Quantum Max Cut on a graph with 7 vertices and 9 edges

On 7 qubits, hᵢⱼ = (1 − SWAPᵢⱼ)/2 projects on a singlet. Bound the top eigenvalue λ of Σ hᵢⱼ over the 9 edges 1–2, 2–3, 2–4, 2–6, 3–4, 3–6, 4–5, 4–6, 6–7.

Bounds are rounded outwards (lower ones down, upper ones up). Percentages come from the printed bounds, and the share of λ that the matching achieves is rounded down.

Any state's score bounds λ from below. A maximum cut, {1,3,4,7} | {2,5,6}, misses 2–6, 3–4, and scores 7/2 as a product state. Singlets on the matching 2–3, 4–5, 6–7 leave 1/4 on the other edges, and score 3 + 6/4 = 4.5.

From above, a star of d edges has Σh ≤ (d+1)/2, so the positive parts of 2⟨h⟩ − 1 form a fractional matching. Its dual, yᵢ + yⱼ ≥ 1 with y = 1 on {2,4,6} (0 elsewhere), gives λ ≤ (9 + 3)/2 = 6.

Squares of Hermitian operators are nonnegative, and expand by h² = h and {hᵢⱼ, hᵢₖ} = (hᵢⱼ + hᵢₖ − hⱼₖ)/2. Images are under the 6 symmetries generated by (4 6)(5 7) and (1 5)(2 4).
  (3 − 2h₁₂ − (h₂₃ + h₂₄ + h₂₆))² = 9 − 5h₁₂ − 3(h₂₃ + h₂₄ + h₂₆) − (h₁₃ + h₁₄ + h₁₆) − 0.5(h₃₄ + h₃₆ + h₄₆), weight 6, 3 images
  (8 − 5h₁₂ − 4h₂₃ − 2(h₂₄ + h₂₆))² = 64 − 35h₁₂ − 30h₂₃ − 17(h₂₄ + h₂₆) − 10h₁₃ − 5(h₁₄ + h₁₆) − 4(h₃₄ + h₃₆) − 2h₄₆, weight 5, 3 images
  (9 − 6h₁₂ − 4h₂₃ − 2(h₂₄ + h₂₆))² = 81 − 48h₁₂ − 36h₂₃ − 20(h₂₄ + h₂₆) − 12h₁₃ − 6(h₁₄ + h₁₆) − 4(h₃₄ + h₃₆) − 2h₄₆, weight 2, 3 images
The weighted sum is ≥ 0, with constant 3×6×9 + 3×5×64 + 3×2×81 = 1608. Dropping non-edges, each coefficient of −h should reach 302:
  1–2, 4–5, 6–7: 6×5 + 5×35 + 2×48 = 301, short by 1 each
  2–3, 3–4, 3–6: 6×3 + 2×6×0.5 + 5×30 + 2×5×4 + 2×36 + 2×2×4 = 302
  2–4, 2–6, 4–6: 2×6×3 + 6×0.5 + 2×5×17 + 5×2 + 2×2×20 + 2×2 = 303
Since h ≤ 1, λ ≤ (1608 + 3)/302 < 5.3345.

Diagonalization certifies 5.03059 ≤ λ ≤ 5.03060. Measured from the lower end, the stars are 19% off and these squares 6.0%. At level k of a hierarchy, a semidefinite program finds the best sum of squares of degree-k polynomials in Paulis or swaps:
  Pauli level 1 (6 moments): λ ≤ 6.0001, 19% off
  swap level 1 (28 moments): λ ≤ 5.0582, 0.55% off
  Pauli level 2 (28 moments): λ ≤ 5.0469, 0.32% off
  swap level 2 (51 moments, 0.3 s): λ ≤ 5.03060, <0.001% off

Uncertified ⟨h⟩ at swap level 1 (in brackets, the top eigenstate), for one edge of each symmetry class: 0.88 (0.90) on 1–2, 0.47 (0.44) on 2–3, 0.34 (0.34) on 2–4. The relaxation puts 7.544 on the 21 pairs within {1…7}, where a total spin ≥ 1/2 allows (7 − 1)(7 + 3)/8 = 7.5. That constraint alone gives 5.0556, closing 9% of the gap.

Total spin 7/2 scores 0. For each lower total spin S, the top eigenvalue, and its bound from swap level 1 with ⟨hS²⟩ = S(S+1)⟨h⟩ imposed:
  S = 5/2, irrep [6,1], dimension 7 − 1 = 6: x/2 ≈ 2.618, where x² − 6x + 4 = 0; bound 2.646
  S = 3/2, irrep [5,2], dimension 21 − 7 = 14: 4.196; bound 4.344
  S = 1/2, irrep [4,3], dimension 35 − 21 = 14: x/2 ≈ 5.031, where x⁴ − 26x³ + 240x² − 922x + 1215 = 0; bound 5.056
Only S = 1/2 has a bound reaching λ.

By the printed squares alone, the matching achieves 4.5/5.3345 ≥ 84.3% of λ.